Band minimum with Rashba spin–orbit coupling, in a square lattice with plane group p4

A spin-½ particle in the infinite plane has H = p² + 0.8 p₁σy − 0.8 p₂σx + V, where p₁ and p₂ are the components of −i∇ along ∇x and across it (on the side of ∇y), and

V = −0.3 C₁ + 0.1 C₂ + 0.2 C₃
C₁ = cos x + cos y
C₂ = cos 2x + cos 2y
C₃ = cos(2x − y) + cos(x + 2y)

Lengths are in units of a/2π and energies of (2πħ/a)²/2m, for a square of side a. Reciprocal vectors G = (h, j) have integer entries, and |G|² = h² + j². Bound its least energy E₁ over all Bloch vectors.

Bounds are rounded outwards (lower ones down, upper ones up), and squared distances are rounded up. Percentages come from the printed numbers.

Term by term V ≥ −(0.3×2 + 0.1×2 + 0.2×2) = −1.2, and subdividing the cell proves V ≥ v = −0.665. First bound E₀, the least energy of p² + V, whose eigenfunction is positive and so fully symmetric.

function | t = p² | mean square
f₁ = 1 | 0 | 1
f₂ = cos x + cos y | 1 | 1
f₃ = cos x cos y | 2 | 1/4
f₄ = cos 2x + cos 2y | 4 | 1
f₅ = cos(2x + y) + cos(x − 2y) | 5 | 1
f₆ = cos(2x − y) + cos(x + 2y) | 5 | 1
f₇ = cos 2x cos 2y | 8 | 1/4
f₈ = cos 3x + cos 3y | 9 | 1
f₉ = cos(3x − y) + cos(x + 3y) | 10 | 1

C₁f₁ = f₂
C₂f₁ = f₄
C₃f₁ = f₆
Vf₁ = −0.3 f₂ + 0.1 f₄ + 0.2 f₆
C₁f₂ = f₁ + 2 f₃ + (1/2) f₄
C₂f₂ = (1/2) f₂ + (1/2) f₅ + (1/2) f₆ + (1/2) f₈
C₃f₂ = f₃ + (1/2) f₄ + f₇ + (1/2) f₉
Vf₂ = −0.3 f₁ + 0.05 f₂ − 0.4 f₃ − 0.05 f₄ + 0.05 f₅ + 0.05 f₆ + 0.2 f₇ + 0.05 f₈ + 0.1 f₉

Orthogonal to f₁ and f₂, p² + V ≥ t + v ≥ 2 − 0.665 = 1.335. So E = −0.094 is a lower bound if the Schur complement of p² + V − E on f₁ and f₂ is nonnegative. Each other function lowers that by at most the product of its couplings over t + v − E, which leaves [[a, b], [b, c]], with
a = 0.094 − 0.01/3.429 − 0.04/4.429 ≥ 0.082
c = 1.144 − 0.04/1.429 − 0.0025/3.429 − 0.005/4.429 − 0.01/7.429 − 0.0025/8.429 − 0.01/9.429 ≥ 1.1114
|b| = |−0.3 + 0.005/3.429 − 0.01/4.429| ≤ 0.3008
As a > 0 and ac ≥ b², E₀ ≥ −0.094. From above, f₁ + u f₂ has energy (−0.6 u + 1.05 u²)/(1 + u²), and u = 0.27 gives E₀ ≤ −0.079. More functions give −0.0913 ≤ E₀ ≤ −0.0912.

Without V the least energy is min [p² − 0.8 |p|] = −0.16, so E₁ ≥ −0.825. Multiplying the minimizing spinor plane wave by that eigenfunction gives E₁ ≤ E₀ − 0.16 ≤ −0.251. Completing squares, H = (p₁ + 0.4σy)² + (p₂ − 0.4σx)² − 0.32 + V. A gauge field, even a matrix one, can't bring the kinetic energy below that of the spinor's modulus, so this diamagnetic inequality gives E₁ ≥ E₀ − 0.32 ≥ −0.412. Or give a share s of p² to the spin terms and the rest to V, and add the two parts' least energies. These rows include the best of s = 0.1, 0.2, …, 0.9:

s | spin part ≥ | lattice part ≥ | E₁ ≥
0.5 | −0.320 | −0.157 | −0.477
0.7 | −0.229 | −0.212 | −0.441
0.9 | −0.178 | −0.323 | −0.501

V's symmetries, with the spin turned to match, and time reversal leave 1/4 of the zone, a triangle with corners Γ = (0, 0), M = (1/2, 1/2) and M′ = (1/2, −1/2). Keep 74 spinor waves, and use H ≥ p² − 0.8 |p| − 0.665 on the rest, with |p| ≥ |G| − max |k|, in a Schur complement at energy 0.5, to get a lower matrix. Cut the domain into cells, and let μ be the lower matrix's least eigenvalue at k, which is at most the lowest band there. For any point c, μ − |k − c|² is concave in k, so its least value at the corners bounds the whole cell. With rounded entries, eight triangles give E₁ ≥ −0.312:

corners | μ there | c | squared distance to c | least difference
Γ, (1/4, 1/4), (1/2, 0) | −0.172, −0.287, −0.263 | (0.34, 0.14) | 0.136, 0.021, 0.046 | −0.309
Γ, (1/2, 0), (1/4, −1/4) | −0.172, −0.263, −0.287 | (0.34, −0.14) | 0.136, 0.046, 0.021 | −0.309
(1/4, −1/4), (1/2, −1/4), (3/8, −3/8) | −0.287, −0.292, −0.292 | (0.38, −0.26) | 0.017, 0.015, 0.014 | −0.307
(1/4, −1/4), (1/2, 0), (1/2, −1/4) | −0.287, −0.263, −0.292 | (0.38, −0.18) | 0.022, 0.047, 0.020 | −0.312
(1/4, 1/4), (3/8, 3/8), (1/2, 1/4) | −0.287, −0.292, −0.292 | (0.38, 0.26) | 0.017, 0.014, 0.015 | −0.307
(1/4, 1/4), (1/2, 1/4), (1/2, 0) | −0.287, −0.292, −0.263 | (0.38, 0.18) | 0.022, 0.020, 0.047 | −0.312
(3/8, −3/8), (1/2, −1/4), M′ | −0.292, −0.292, −0.266 | (0.45, −0.32) | 0.009, 0.008, 0.035 | −0.301
(3/8, 3/8), M, (1/2, 1/4) | −0.292, −0.266, −0.292 | (0.45, 0.32) | 0.009, 0.035, 0.008 | −0.301

Ritz's value at (21/64, 21/64), found by the bisection below, gives E₁ ≤ −0.294263. The slack is the distance to the best upper bound, as a share of E₀ − E₁ ≈ 0.203. Now bisect the worst cell repeatedly, each half keeping its parent's bound if that is better. Here the corner values and distances aren't rounded.

method | E₁ ≥ | slack | time
diamagnetic | −0.412 | 58% | –
sharing, s = 0.7 | −0.441 | 72% | –
one triangle | −0.516 | 109% | 6 ms
eight triangles | −0.310 | 7.8% | 66 ms
30 triangles | −0.2964 | 1.1% | 0.3 s
120 triangles | −0.294297 | 0.017% | 1.1 s

So −0.294297 ≤ E₁ ≤ −0.294263. At Γ the band is at least −0.172, so the minimum isn't there. The spin terms gain between 1.26 and 1.27 times what they do without V. At other couplings:

spin–orbit terms times | E₀ − E₁ | without V | a near-best k
0.5 | [0.046, 0.047] | 0.040 | (0.15, 0.14)
1 | [0.202, 0.204] | 0.160 | (0.33, 0.33)
1.5 | [0.459, 0.460] | 0.360 | (0.49, −0.46)